Bounds on ground-state correlations in the spinless t–V model on the orthogonal-dimer chain at n = 1/4

Spinless fermions move on an infinite one-dimensional lattice with sites A, B, C and D in each cell. Each cell's bonds, with the far end's cell offset in brackets, are of three types:
  α (sides): A–B, A–C, B–D, C–D, with t = 1
  β (dimers): B–C, with t = 2
  γ (dimers): D–A(1), with t = 2
Each site has three bonds.

  H = Σ_bonds [−t T_ij + V n_i n_j],

with T_ij = c†_i c_j + h.c. and n_i = c†_i c_i. Here V = 6. There are n = 1/4 fermions per site, or 1 per cell, and e is the ground-state energy per site. What can be proved about ⟨n(D0) n(A1)⟩ and ⟨n(B0)⟩ and about other local means, in any ground state averaged over the translations and point symmetries of H? Sites are named by position, so B1 is site B of cell 1.

Bounds and proved ranges are rounded outwards (lower ends down, upper ends up), and a tiny safety margin can shift even round values. Percentages and ratios come from the printed numbers.

The state's expectation values (moments) have the given density, and obey four more kinds of constraint. Minimizing and maximizing a mean over all symmetric moments that do so is a semidefinite program, whose dual certifies the range.

Positivity: ⟨O†O⟩ ≥ 0 for every O on one bond, and for all linear combinations of the following. Operators are taken from windows: those of radius 0 to 8, counted in bonds, around the sites D0 A1 hold 2, 6, 8, 10, …, 22 and 24 sites. The largest supplies c_i. That of radius 6 supplies n_i; c†_i c_j; c_i c_j; ñ_i c_j. Here a pair i, j is a bond; ñ_i = n_i − ½. Adjoints are included. Positivity is also imposed for all O on the sites B0 C0 D0 A1 B1 C1. These involve 584 moments and give e ≥ −0.83382.

Energy: a ground state lies below every trial state. Uncorrelated sites, filled at random, have energy 0.5625. A Hartree–Fock state with about equal densities on equivalent sites gives e ≤ −0.81224. A matrix-product state of bond dimension 16 gives e ≤ −0.82619. So the moments' energy is held below −0.82619.

Stationarity: ⟨[H, O]⟩ = 0 for every number-conserving O. A search among O of low degree gave 21 independent equations with no new moments, raising the bound to −0.83328. Examples follow.
O = c†_i c_j − h.c., with i = B1, j = A1, gives after merging equivalent terms
  −2⟨n(A1)⟩ + 2⟨n(B1)⟩ − 2⟨T(A1,B1)⟩ − ⟨T(A1,D1)⟩ + ⟨T(B1,C1)⟩ + 2⟨T(D0,B1)⟩ + 6⟨n(A1) T(B1,D1)⟩ − 6⟨n(D0) T(A1,B1)⟩ = 0.
From the best trial state's unrounded means these terms are about −0.31, 0.69, −0.86, −0.25, 0.69, 0.20, 0.05 and −0.21, which cancel to two decimals. Without stationarity, the moments found at the lowest and highest ⟨n(D0) n(A1)⟩ make it 0.23 and −0.28.
O = n_k c†_i c_j − h.c., with i = B1, j = A1, k = C1, gives after merging equivalent terms
  −2⟨n(A1) n(B1)⟩ + 2⟨n(B1) n(C1)⟩ + ⟨n(A1) T(B1,C1)⟩ − 2⟨n(B1) T(A1,C1)⟩ − ⟨n(B1) T(A1,D1)⟩ + 2⟨n(B1) T(D0,C1)⟩ + 6⟨n(A1) n(B1) T(C1,D1)⟩ − ⟨T(A1,B1) T(C1,D1)⟩ − 6⟨n(D0) n(B1) T(A1,C1)⟩ = 0.
From the best trial state's unrounded means these terms are about −0.0054, 0.0000, 0.0054, 0.0000, 0.0015, 0.0000, 0.0000, −0.0015 and 0.0000, which cancel to four decimals.

Stability: the state is a ground state of H − μN for some chemical potential μ, so ⟨O†[H − μN, O]⟩ ≥ 0. This is imposed for linear combinations of one-site operators from the window of radius 6. Since μ is unknown, they have to conserve N. For Hermitian O it is the sum rule ⟨[O, [H, O]]⟩ ≥ 0:
  O = n(D0) gives 2⟨T(B0,D0)⟩ + 2⟨T(D0,A1)⟩ ≥ 0.

The table has the proved ranges as constraints are added, and then as some are weakened again.
constraints | ⟨n(D0) n(A1)⟩ | ⟨n(B0)⟩ | seconds
single bonds and energy | 0.0000 to 0.0696 | 0.060 to 0.440 | <0.1
positivity and energy | 0.0002 to 0.0138 | 0.268 to 0.372 | 3
+ stationarity | 0.0034 to 0.0077 | 0.291 to 0.354 | 3
+ stability | 0.0034 to 0.0077 | 0.291 to 0.354 | 3
all four, with the mean-field ceiling −0.81224 | 0.0027 to 0.0128 | 0.255 to 0.364 | 3
no energy ceiling | 0.0000 to 0.4536 | 0.000 to 0.452 | 2
no energy ceiling and no stability | 0.0000 to 0.4727 | 0.000 to 0.501 | 2
For ⟨n(D0) n(A1)⟩, stationarity narrows the range by 68%. With no ceiling it is 105 times as wide. For ⟨n(B0)⟩, stationarity narrows the range by 39%. With no ceiling it is 7.2 times as wide, and there stability cuts 10% of the range.

With all constraints, the proved ranges are these, beside uncertified values.
mean | bonds apart | proved range | best trial state | mean field
⟨n(B0)⟩ | 0 | 0.291 to 0.354 | 0.346 | 0.368
⟨n(A0)⟩ | 0 | 0.146 to 0.209 | 0.154 | 0.132
⟨T(B0,C0)⟩ | 1 | 0.582 to 0.708 | 0.693 | 0.736
⟨T(D0,A1)⟩ | 1 | 0.130 to 0.298 | 0.147 | 0.113
⟨T(A0,B0)⟩ | 1 | 0.405 to 0.436 | 0.431 | 0.427
⟨T(A0,D0)⟩ | 2 | 0.173 to 0.264 | 0.254 | 0.243
⟨T(B0,A1)⟩ | 2 | 0.086 to 0.154 | 0.099 | 0.085
⟨n(D0) n(A1)⟩ | 1 | 0.0034 to 0.0077 | 0.0057 | 0.0142
⟨n(A0) n(B0)⟩ | 1 | 0.0015 to 0.0042 | 0.0027 | 0.0030
⟨n(B0) n(C0)⟩ | 1 | 0.0000 to 0.0028 | 0.0000 | 0.0000
⟨n(B0) n(A1)⟩ | 2 | 0.042 to 0.058 | 0.054 | 0.047
⟨n(A0) n(D0)⟩ | 2 | 0.003 to 0.055 | 0.010 | 0.003

The ranges prove, for instance, ⟨n(B0)⟩ > ⟨n(A0)⟩, ⟨T(B0,C0)⟩ > ⟨T(D0,A1)⟩, ⟨T(B0,C0)⟩ > ⟨T(A0,B0)⟩ and ⟨T(A0,B0)⟩ > ⟨T(D0,A1)⟩. They exclude the mean-field value of ⟨n(B0)⟩, ⟨n(A0)⟩, ⟨T(B0,C0)⟩, ⟨T(D0,A1)⟩, ⟨T(B0,A1)⟩ and ⟨n(D0) n(A1)⟩. The energy itself is known to 0.51% of the 1.38869 gained over the uncorrelated sites: −0.83328 ≤ e ≤ −0.82619.